Ising model on the honeycomb lattice, with J₁, J₂, J₃ and J₄

The infinite honeycomb lattice consists of the integer points (x, y) with x − y not divisible by 3, with metric R² = x² + xy + y². Each site has a spin σ = ±1, and H = Σ J σᵢσⱼ, counting each pair once, with couplings labelled by symmetry class.

class | R² | example | pairs per site
1 | 1 | (1,0) to (0,1) | 3/2
2 | 3 | (2,0) to (0,1) | 3
3 | 4 | (−1,0) to (1,0) | 3/2
4 | 7 | (−2,0) to (0,1) | 3

Bound the ground-state energy per site, E₀, for (J₁, J₂, J₃, J₄) = (−4, −1, 1, 1), (−5, −3, −5, 5), (4, 1, 1, −1) and (6, 3, 3, −1).

With spatial averages C = ⟨σᵢσⱼ⟩, the energy per site is E = (3/2)J₁C₁ + 3J₂C₂ + (3/2)J₃C₃ + 3J₄C₄. An inequality that holds in every state of a small cluster can be averaged over all the cluster's symmetry images. That makes it a linear constraint on these moments in any configuration, periodic or not. Below, a, b, c, … are the values on a cluster's sites, in order, and brackets give the classes of their pairs. Each step adds a constraint that the last optimum violates, and minimizes E again. The steps were picked from a wider search, with the final certificate known.

For (−4, −1, 1, 1), E = −6C₁ − 3C₂ + (3/2)C₃ + 3C₄. Term by term, E ≥ −27/2 at the moments (C₁, C₂, C₃, C₄) = (1, 1, −1, −1).
On the triangle a (0,−1), b (1,0), c (2,0) [bc in class 1; ab in 2; ac in 4], ⟨(a−b+c)²⟩ = 3 − 2C₁ − 2C₂ + 2C₄ ≥ 1, as the sum is odd, so L₁ = 1 − C₁ − C₂ + C₄ ≥ 0. It was −2 at the last optimum; now linear programming gives E ≥ −15/2 at (1, 1, −1, 1).
On the right triangle a (−1,0), b (1,0), c (0,1) [bc in 1; ac in 2; ab in 3], (a+b−c)² ≥ 1 gives L₂ = 1 − C₁ − C₂ + C₃ ≥ 0. It was −2, but (1, −1, −1, −1) still reaches −15/2.
On (1,0), (2,0), (0,1) [ab, ac in 1; bc in 2], (b+c−a)² ≥ 1 gives L₃ = 1 − 2C₁ + C₂ ≥ 0. It was −2; now E ≥ −11/2 at (1/3, −1/3, −1, −1).
On (1,0), (3,1), (0,2) [ac in 2; ab, bc in 4], (a+b+c)² ≥ 1 gives L₄ = 1 + C₂ + 2C₄ ≥ 0. It was −4/3; now E ≥ −21/4 at (1/2, 0, −1/2, −1/2).
On a (1,−1), b (1,0), c (2,0), d (−1,1), e (0,2) [ab, bc in 1; ac, bd, be, de in 2; ad, ce in 3; ae, cd in 4], ⟨(a−b+c+d+e)²⟩ = 5 − 4C₁ + 4C₃ + 4C₄ ≥ 1, so L₅ = 1 − C₁ + C₃ + C₄ ≥ 0. It was −1/2; now E ≥ −51/10 at (3/5, 1/5, −1/5, −1/5).
On (0,1), (3,1), (0,4) [all pairs in a further class 5, with R² = 9], (a+b+c)² ≥ 1 gives 1 + 3C₅ ≥ 0. On a (0,−1), b (−1,0), c (1,0), d (2,0), e (0,1) [ab, cd, ce in 1; ac, be, de in 2; ae, bc in 3; ad in 4; bd in 5], ⟨(a−b−c+d+e)²⟩ = 5 − 6C₁ − 2C₂ + 4C₃ + 2C₄ − 2C₅ ≥ 1, so 2 − 3C₁ − C₂ + 2C₃ + C₄ − C₅ ≥ 0. Adding these two with weights 1 and 3 cancels C₅ and leaves L₆ = 7 − 9C₁ − 3C₂ + 6C₃ + 3C₄ ≥ 0. It was −4/5; now E ≥ −5 at (2/3, 1/3, 0, 0).
The certificate is E + 5 = (21/8)L₁ + (3/4)L₂ + (3/4)L₃ + (1/8)L₆, in which no term is negative. From above, a search of periodic cells suggests σ = −1 only where x − y ≡ 1, 2, 4, 5 mod 12 (8-site cell). Per cell 2 of 12, 8 of 24, 6 of 12 and 12 of 24 pairs are antiparallel, which matches the optimum, so E₀ = −5.
Relative to the ordering energy (a uniformly random configuration’s energy minus this one’s), 5, the gap went 170%, 50%, 50%, 10%, 5.0%, 2.0%, 0, and dropping one constraint reopens it to 83% (L₁), 10% (L₂), 10% (L₃) or 2.0% (L₆). For general couplings the multipliers are (6J₄ − 3J₁ − 12J₂ − 9J₃)/8 on L₁, (−3J₁ − 12J₂ − 3J₃ − 18J₄)/4 on L₂, (−3J₁ − 3J₃ − 6J₄)/4 on L₃ and (J₁ + 4J₂ + 3J₃ + 6J₄)/8 on L₆. Varying J₃ alone, the proof holds for 2/3 ≤ J₃ ≤ 2. Below 2/3 the structure is beaten by σ = +1 everywhere, with moments (1, 1, 1, 1).

For (−5, −3, −5, 5), E = −(15/2)C₁ − 9C₂ − (15/2)C₃ + 15C₄. With L₁ to L₆, E ≥ −24 at (−1, 1, 1, −1).
On (−1,0), (1,0), (0,2) [bc in 2; ab in 3; ac in 4], (a−b+c)² ≥ 1 gives L₇ = 1 − C₂ − C₃ + C₄ ≥ 0. It was −2; now E ≥ −15 at (1/2, 0, 1/2, −1/2).
On a (1,0), b (2,0), c (−1,1), d (0,2), e (1,2) [ab, de in 1; ac, ad, be, cd in 2; ae, bd in 3; bc, ce in 4], ⟨(b+c+e−a−d)²⟩ = 5 − 4C₁ − 4C₃ + 4C₄ ≥ 1, so L₈ = 1 − C₁ − C₃ + C₄ ≥ 0. It was −1/2; now E ≥ −69/5 at (1/5, 1/5, 1/5, −3/5).
On a (0,−1), b (1,−1), c (−1,0), d (1,0), e (2,0), f (−1,1), g (0,1), k (0,2), add these lines, whose means follow the arrows:
  2ac − (de + gk) − 2(ab + cf) → −4C₁
  2(af + bc) − (ad + cg + dk + eg) − 4(be + fk) → −8C₂
  −(ag + cd) − 2ek − 4bf → −8C₃
  4(ae + bk + ck + ef) → 16C₄
Over 2⁸ states the least sum is −12, so L₉ = 3 − C₁ − 2C₂ − 2C₃ + 4C₄ ≥ 0. It was −2/5; now E ≥ −13 at (1/3, 1/3, 1/3, −1/3).
The certificate is E + 13 = (7/2)L₁ + (3/2)L₇ + 2L₈ + 2L₉. Take σ = −1 only where x − y ≡ 1, 2, 4, 11 mod 12 (8-site cell). Per cell 4 of 12, 8 of 24, 4 of 12 and 16 of 24 pairs are antiparallel, which matches the optimum, so E₀ = −13.
Relative to the ordering energy, 13, the gap went 85%, 15%, 6.2%, 0, and dropping one constraint reopens it to 11% (L₁), 7.7% (L₇), 6.2% (L₈) or 6.2% (L₉). As C₁ = 1/3 − (2/3)L₁ − (2/3)L₈ + (1/3)L₉, any configuration within ε of E₀ has 1/3 − (1/3)ε ≤ C₁ ≤ 1/3 + (1/6)ε.

For (4, 1, 1, −1), E = 6C₁ + 3C₂ + (3/2)C₃ − 3C₄. With L₁ to L₉, E ≥ −27/2 at (−1, −1, −1, 1).
On the sites of L₃, (a+b+c)² ≥ 1 gives L₁₀ = 1 + 2C₁ + C₂ ≥ 0. It was −2; now E ≥ −15/2 at (−1, 1, −1, 1).
On the sites of L₁, (b+c−a)² ≥ 1 gives L₁₁ = 1 + C₁ − C₂ − C₄ ≥ 0. It was −2, but (−1/3, −1/3, −1, 1) still reaches −15/2.
On the sites of L₄, (a−b+c)² ≥ 1 gives L₁₂ = 1 + C₂ − 2C₄ ≥ 0. It was −4/3; now E ≥ −6 at (−1/2, 0, −1, 1/2).
On the sites of L₂, (a+b+c)² ≥ 1 gives L₁₃ = 1 + C₁ + C₂ + C₃ ≥ 0. It was −1/2; now E ≥ −21/4 at (−1/2, 0, −1/2, 1/2).
On a (1,0), b (2,0), c (0,1), d (2,1), e (0,2) [ab, ac, bd, ce in 1; ad, ae, bc, de in 2; be, cd in 3], ⟨(a+b+c+d+e)²⟩ = 5 + 8C₁ + 8C₂ + 4C₃ ≥ 1, so L₁₄ = 1 + 2C₁ + 2C₂ + C₃ ≥ 0. It was −1/2; now E ≥ −9/2 at (−1/2, 0, 0, 1/2).
On a (1,0), b (2,0), c (0,1), d (3,1), e (0,2) [ab, ac, ce in 1; ae, bc, bd in 2; be in 3; ad, de in 4; cd in 5], ⟨(a+b+c−d+e)²⟩ = 5 + 6C₁ + 2C₂ + 2C₃ − 4C₄ − 2C₅ ≥ 1, so 2 + 3C₁ + C₂ + C₃ − 2C₄ − C₅ ≥ 0. On a (1,−1), b (−1,0), c (1,0), d (2,0), e (0,2) [ac, cd in 1; ab, ad, ce in 2; bc, de in 3; ae, be in 4; bd in 5], ⟨(a+b+c+d−e)²⟩ = 5 + 4C₁ + 2C₂ − 4C₄ + 2C₅ ≥ 1, so 2 + 2C₁ + C₂ − 2C₄ + C₅ ≥ 0. Adding these two cancels C₅ and leaves L₁₅ = 4 + 5C₁ + 2C₂ + C₃ − 4C₄ ≥ 0. It was −1/2; now E ≥ −25/6 at (−5/9, 1/9, −1/9, 1/3).
The certificate is E + 25/6 = (1/3)L₁₀ + (1/3)L₁₁ + (5/6)L₁₄ + (2/3)L₁₅. Take σ = −1 only at (0,−1), (2,0), (−1,1), (0,1), (1,2), (1,3), with periods (3,−3), (3,3) (12-site cell). Per cell 14 of 18, 16 of 36, 10 of 18 and 12 of 36 pairs are antiparallel, which matches the optimum, so E₀ = −25/6.
Relative to the ordering energy, 25/6, the gap went 224%, 80%, 80%, 44%, 26%, 8.0%, 0, and dropping one constraint reopens it to 8.0% (L₁₀), 8.0% (L₁₁), 8.0% (L₁₄) or 8.0% (L₁₅). The simpler choice of σ = −1 only where 4x − y ≡ 1, 2, 4, 11 mod 12 (8-site cell) has moments (−1/3, −1/3, 1/3, 1/3), so the certificate's nonzero terms are L₁₁ = 2/3 and L₁₅ = 2/3, and it lies (1/3)·(2/3) + (2/3)·(2/3) = 2/3 above the lower bound.

For (6, 3, 3, −1), E = 9C₁ + 9C₂ + (9/2)C₃ − 3C₄. With L₁ to L₁₅, E ≥ −63/10 at (−1/5, 1/5, −1, 3/5).
On the sites of L₉, add:
  3(bd + fg) + 2(ab + ac + cf + dg) → 14C₁
  3(af + bc) + 2(ad + bg + cg + df) − 2(dk + eg) → 10C₂
  3(ag + cd) + 2bf − 2ek → 6C₃
  −2(ae + bk + ck + ef) → −8C₄
Over 2⁸ states the least sum is −10, so L₁₆ = 5 + 7C₁ + 5C₂ + 3C₃ − 4C₄ ≥ 0. It was −4/5; now E ≥ −6 at (0, 0, −1, 1/2).
On a (2,−2), b (0,−1), c (1,−1), d (−1,0), e (1,0), f (2,0), g (−1,1), k (0,1), l (2,1), m (0,2), add:
  3(bc + bd + dg) + 2(ce + ek + gk) + fl − ac → 15C₁
  3(bg + cd) + 2(be + ck + dk + eg) + el + lm − (ab + ae + cf + gm) → 12C₂
  3cg + 2(bk + de) + fm + kl → 9C₃
  −(ad + ak + bf + cm + dm + fg) → −6C₄
  al + gl − (bm + df) → 0, in class 5
Over 2¹⁰ states the least sum is −10, so L₁₇ = 10 + 15C₁ + 12C₂ + 9C₃ − 6C₄ ≥ 0. It was −2; now E ≥ −35/6 at (−1/3, −1/9, −1/9, 4/9).
The certificate is E + 35/6 = (3/4)L₁₂ + 3L₁₄ + (1/4)L₁₆ + (1/12)L₁₇. Take σ = −1 only where 4x − y ≡ 1, 2, 8, 10, 13, 17 mod 18 (12-site cell). Per cell 12 of 18, 20 of 36, 10 of 18 and 10 of 36 pairs are antiparallel, which matches the optimum, so E₀ = −35/6.
Relative to the ordering energy, 35/6, the gap went 8.0%, 2.9%, 0, and dropping one constraint reopens it to 16% (L₁₂), 37% (L₁₄), 0.52% (L₁₆) or 2.9% (L₁₇). For general couplings the multipliers are (6J₂ − 3J₁ − 3J₄)/4 on L₁₂, (6J₂ − 3J₃ + 3J₄)/2 on L₁₄, (3J₁ − 2J₂ − 4J₃ − J₄)/4 on L₁₆ and (8J₃ − 3J₁ − 2J₂ − J₄)/12 on L₁₇. Varying J₄ alone, the proof holds for −3 ≤ J₄ ≤ 0. Above 0 the structure is beaten by σ = −1 only where x − y ≡ 2 mod 3 (2-site cell), with moments (−1, 1, −1, −1).

The searches whose results were kept took 0.5 s.